Three lower bounds compared for a hindered plane rotor

(a) A plane rotor has H = −d²/dθ² + V with V = (1/20) cos θ − (1/2) cos 3θ, on 2π-periodic functions and in units of its rotational constant. E₀ is its lowest energy among states odd in θ. Bound E₀ by a solvable potential, by a factorization and by Temple's inequality.
(b) As in (a), with V = 2 cos θ − (1/2) cos 3θ.

Bounds are rounded outwards (lower ones down, upper ones up), and energy variances are rounded up. Gaps, percentages and ratios of misses come from the rounded numbers as printed.

(a) Writing ψ = f(θ) sin θ turns H into −∇² + V on f, where ∇²f = f″ + 2f′ cot θ, with weight sin²θ, and V gains the constant 1. With c = cos θ ∈ [−1, 1] and the constant 1 included, V = −2c³ + 31c/20 + 1.

Without V, level n is n(n + 2). Since
  V − 9/20 = −2c³ + 31c/20 + 11/20 = 2(c + 1/2)²(1 − c) + (1/20)(c + 1) ≥ 0
min–max gives E₀ ≥ 9/20.

For real W(θ), integrating ‖f′ + Wf‖² by parts gives H = A†A + U, with A = d/dθ + W and U = V + div W − W², where div W = W′ + 2W cot θ. As A†A ≥ 0, E₀ ≥ inf U, and a number lies under U if the difference can be written with no negative term. With W = (kc² + bc + a) sin θ, U = k²c⁶ + 2bkc⁵ + (2ak + b² − k²)c⁴ + (2ab − 2bk + 5k − 2)c³ + (a² − 2ak − b² + 4b)c² + (−2ab + 3a − 2k + 31/20)c − a² − b + 1, and inf U is largest near a = −0.242, b = −0.0150 and k = 0.392. For W = (2c²/5 − 2c/125 − 1/4) sin θ,
  div W = 2c³ − 8c²/125 − 31c/20 + 2/125 and W² = −4c⁶/25 + 8c⁵/625 + 5621c⁴/15625 − 13c³/625 − 65561c²/250000 + c/125 + 1/16
  U = 4c⁶/25 − 8c⁵/625 − 5621c⁴/15625 + 13c³/625 + 49561c²/250000 − c/125 + 1907/2000
  U − 119/125 = (c + 1)(1 − c)[(4/375)(c − 3/8)² + c²(c + 1)(108/625 − 4c/25) + 763c²/46875] ≥ 0
so E₀ ≥ 119/125 = 0.952.

Let E₁ be the next level in this sector. Without V, level n is n(n + 2). Since
  V − 2/5 = −2c³ + 31c/20 + 3/5 = 2(c + 1/2)²(1 − c) + (c/20 + 1/10) ≥ 0
min–max gives E₁ ≥ 3 + 2/5 = 17/5. If E₁ ≥ ρ, then (H − E₀)(H − ρ) ≥ 0, so a state of mean energy η < ρ and variance σ² gives Temple's bounds η − σ²/(ρ − η) ≤ E₀ ≤ η.

For f = 1 − c/4, (H − 1)f = c⁴/2 − 2c³ − 31c²/80 + 4c/5. Averaging over the normalized measure, ⟨cⁿ⁺²⟩/⟨cⁿ⟩ = (n + 1)/(n + 4) and odd moments vanish, so ⟨c²⟩ = 1/4, ⟨c⁴⟩ = 1/8, ⟨c⁶⟩ = 5/64 and ⟨c⁸⟩ = 7/128. Then
  ‖f‖² = ⟨c²/16 − c/2 + 1⟩ = 1/64 + 1 = 65/64
  (f, (H − 1)f) = ⟨−c⁵/8 + c⁴ − 609c³/320 − 47c²/80 + 4c/5⟩ = 1/8 − 47/320 = −7/320
  ‖(H − 1)f‖² = ⟨c⁸/4 − 2c⁷ + 289c⁶/80 + 47c⁵/20 − 19519c⁴/6400 − 31c³/50 + 16c²/25⟩ = 7/512 + 289/1024 − 19519/51200 + 4/25 = 3823/51200
so η = 1 + (−7/320)/(65/64) = 318/325 and σ² = (3823/51200)/(65/64) − (7/325)² < 0.0731. Thus E₀ ≥ 318/325 − 0.0731/(17/5 − 318/325) > 0.9482.

So 0.9520 ≤ E₀ ≤ 0.9785, a gap of 1.8% of the height above the bottom of the well (1.50). Numerically (uncertified) E₀ ≈ 0.97085. On the same scale the lower bounds 0.4500, 0.9520 and 0.9482 miss it by 35%, 1.3% and 1.5%, and the upper by 0.51%. Here the factorization comes 0.02265/0.01885 ≈ 1.2 times closer than Temple's inequality.

(b) With c = cos θ ∈ [−1, 1] and the constant 1 included, V = −2c³ + 7c/2 + 1.

Without V, level n is n(n + 2). Since
  V + 5/6 = −2c³ + 7c/2 + 11/6 = (c + 3/4)²(3 − 2c) + (c/8 + 7/48) ≥ 0
min–max gives E₀ ≥ −5/6.

With W = (bc² + a) sin θ, U = b²c⁶ + (2ab − b²)c⁴ + (5b − 2)c³ + (a² − 2ab)c² + (3a − 2b + 7/2)c + 1 − a², and inf U is largest near a = −0.720 and b = 0.414. For W = (5c²/12 − 3/4) sin θ,
  div W = 25c³/12 − 37c/12 and W² = −25c⁶/144 + 115c⁴/144 − 19c²/16 + 9/16
  U = 25c⁶/144 − 115c⁴/144 + c³/12 + 19c²/16 + 5c/12 + 7/16
  U − 199/500 = (c + 1/5)²[(c + 1)[(1 − c)[(c + 1)(35/144 − 25c/144) + 13/36] + 59/180] + 137/2700] + (52/675)(c + 1/20)² ≥ 0
so E₀ ≥ 199/500 = 0.398.

Without V, level n is n(n + 2). Since
  V + 5/6 = −2c³ + 7c/2 + 11/6 = (c + 3/4)²(3 − 2c) + (c/8 + 7/48) ≥ 0
min–max gives E₁ ≥ 3 − 5/6 = 13/6.

For f = 1 − 3c/4 + c²/4, (H − 1)f = −c⁵/2 + 3c⁴/2 − 9c³/8 − 5c²/8 + 5c/4 − 1/2. Averaging over the normalized measure, ⟨cⁿ⁺²⟩/⟨cⁿ⟩ = (n + 1)/(n + 4) and odd moments vanish, so ⟨c²⟩ = 1/4, ⟨c⁴⟩ = 1/8, ⟨c⁶⟩ = 5/64, ⟨c⁸⟩ = 7/128 and ⟨c¹⁰⟩ = 21/512. Then
  ‖f‖² = ⟨c⁴/16 − 3c³/8 + 17c²/16 − 3c/2 + 1⟩ = 1/128 + 17/64 + 1 = 163/128
  (f, (H − 1)f) = ⟨−c⁷/8 + 3c⁶/4 − 61c⁵/32 + 35c⁴/16 − 11c³/32 − 27c²/16 + 13c/8 − 1/2⟩ = 15/256 + 35/128 − 27/64 − 1/2 = −151/256
  ‖(H − 1)f‖² = ⟨c¹⁰/4 − 3c⁹/2 + 27c⁸/8 − 11c⁷/4 − 119c⁶/64 + 181c⁵/32 − 251c⁴/64 − 7c³/16 + 35c²/16 − 5c/4 + 1/4⟩ = 21/2048 + 189/1024 − 595/4096 − 251/512 + 35/64 + 1/4 = 1459/4096
so η = 1 + (−151/256)/(163/128) = 175/326 and σ² = (1459/4096)/(163/128) − (151/326)² < 0.0652. Thus E₀ ≥ 175/326 − 0.0652/(13/6 − 175/326) > 0.496.

So 0.496 ≤ E₀ ≤ 0.537, a gap of 1.8% of the height above the bottom of the well (2.31). Numerically (uncertified) E₀ ≈ 0.5305. On the same scale the lower bounds −0.834, 0.398 and 0.496 miss it by 59%, 5.7% and 1.5%, and the upper by 0.28%. Here Temple's inequality comes 0.1325/0.0345 ≈ 3.8 times closer than the factorization.